Two unequal rooms joined by one door

The hard box 0 < x < 4, 0 < y < 4 has a thin hard wall at x = 3, open for 0 < y < 3. Bound the lowest levels of the continuum −∇².

Bounds, including those on the lowest level's shift, are rounded outwards (lower ones down, upper ones up). Gaps, percentages and the shift come from the printed numbers.

Without the wall, the first levels are π²/8 = 1.234 and 5π²/16 = 3.084. With the door shut, the first is 25π²/144 = 1.71347. At energy E, the mode sin qy with q = mπ/4 has κ = √(q² − E), and with unit value at the wall and zero at both ends, its slope drops there by D = κ(coth 3κ + coth κ).

Weinstein's method lowers the levels by relaxing ψ = 0 on the wall to the single condition ∫gψ dy = 0. Take g = 6 on (3, 3.25) and 1 on (3.25, 4), so that G = ∫g sin qy dy = [6 cos(3q) − 5 cos(13q/4) − cos(4q)]/q. At E = 1.32:

m | κ | D | G | G²/D ≤
1 | 0.83854i | −0.4060 | 1.1646 | −3.340
2 | 1.0712 | 2.431 | −1.855 | 1.416
3 | 2.0571 | 4.183 | 1.811 | 0.785
4 | 2.924 | 5.865 | −1.103 | 0.208
5 | 3.755 | 7.514 | 0.086 | 0.001
6 | 4.570 | 9.141 | 0.768 | 0.065
7 | 5.376 | 10.75 | −1.095 | 0.112
8 | 6.177 | 12.35 | 0.796 | 0.052
9 | 6.975 | 13.95 | −0.066 | 0.001
10 | 7.769 | 15.54 | −0.715 | 0.033

The later terms add at most 0.276, for a total of at most −0.391. A negative total means that the constraint removes the one level below E, so λ₁ ≥ 1.32. From above, let ψ solve −∇²ψ = Eψ in each room. Across the door it is piecewise linear, with 0 at the ends and 6 at 1.5 and 5 at 2.5. Its transform is F = [5 sin(3q/2) + 9 sin(5q/2) − 10 sin(3q)]/q². At E = 1.36:

m | κ | D | F | F²D ≤
1 | 0.86206i | −0.6501 | 9.505 | −58.73
2 | 1.0523 | 2.401 | 2.9065 | 20.29
3 | 2.0474 | 4.164 | −2.239 | 20.88
4 | 2.917 | 5.851 | 0.4053 | 0.97
5 | 3.750 | 7.504 | 0.111 | 0.10
6 | 4.566 | 9.133 | −0.5777 | 3.05
7 | 5.373 | 10.75 | 0.6619 | 4.71
9 | 6.972 | 13.94 | −0.400 | 2.24
10 | 7.767 | 15.53 | 0.208 | 0.68
11 | 8.560 | 17.12 | −0.023 | 0.01

The modes that the table skips have F = 0. The later terms add at most 1.20, for a total of at most −4.6. This has the sign of ∫|∇ψ|² − Eψ², so λ₁ ≤ 1.36. With several functions of each kind the sums become matrices, whose negative eigenvalues count the levels. The first row below starts afresh, with a constant g on each piece of wall and a single hat function in each door, and later rows subdivide these, most finely near the wall's tips.

functions g, ψ | λ₁ | λ₂ | λ₃ | λ₄ | λ₁'s gap/shift | time
1, 1 | 1.309 to 1.391 | 3.084 to 3.139 | 3.42 to 3.75 | 5.32 to 6.00 | 22% | 0.1 s
3, 3 | 1.329 to 1.347 | 3.086 to 3.139 | 3.499 to 3.565 | 5.41 to 5.83 | 4.8% | 0.1 s
6, 7 | 1.3342 to 1.3381 | 3.086 to 3.093 | 3.513 to 3.527 | 5.433 to 5.484 | 1.0% | 0.2 s
13, 15 | 1.33556 to 1.33590 | 3.087 to 3.088 | 3.518 to 3.520 | 5.438 to 5.444 | 0.090% | 0.3 s

The shift of λ₁ from the shut room is 0.3775 to 0.3780, and the table divides by the first. That is 79% of what removing the wall would give, with 75% of it open.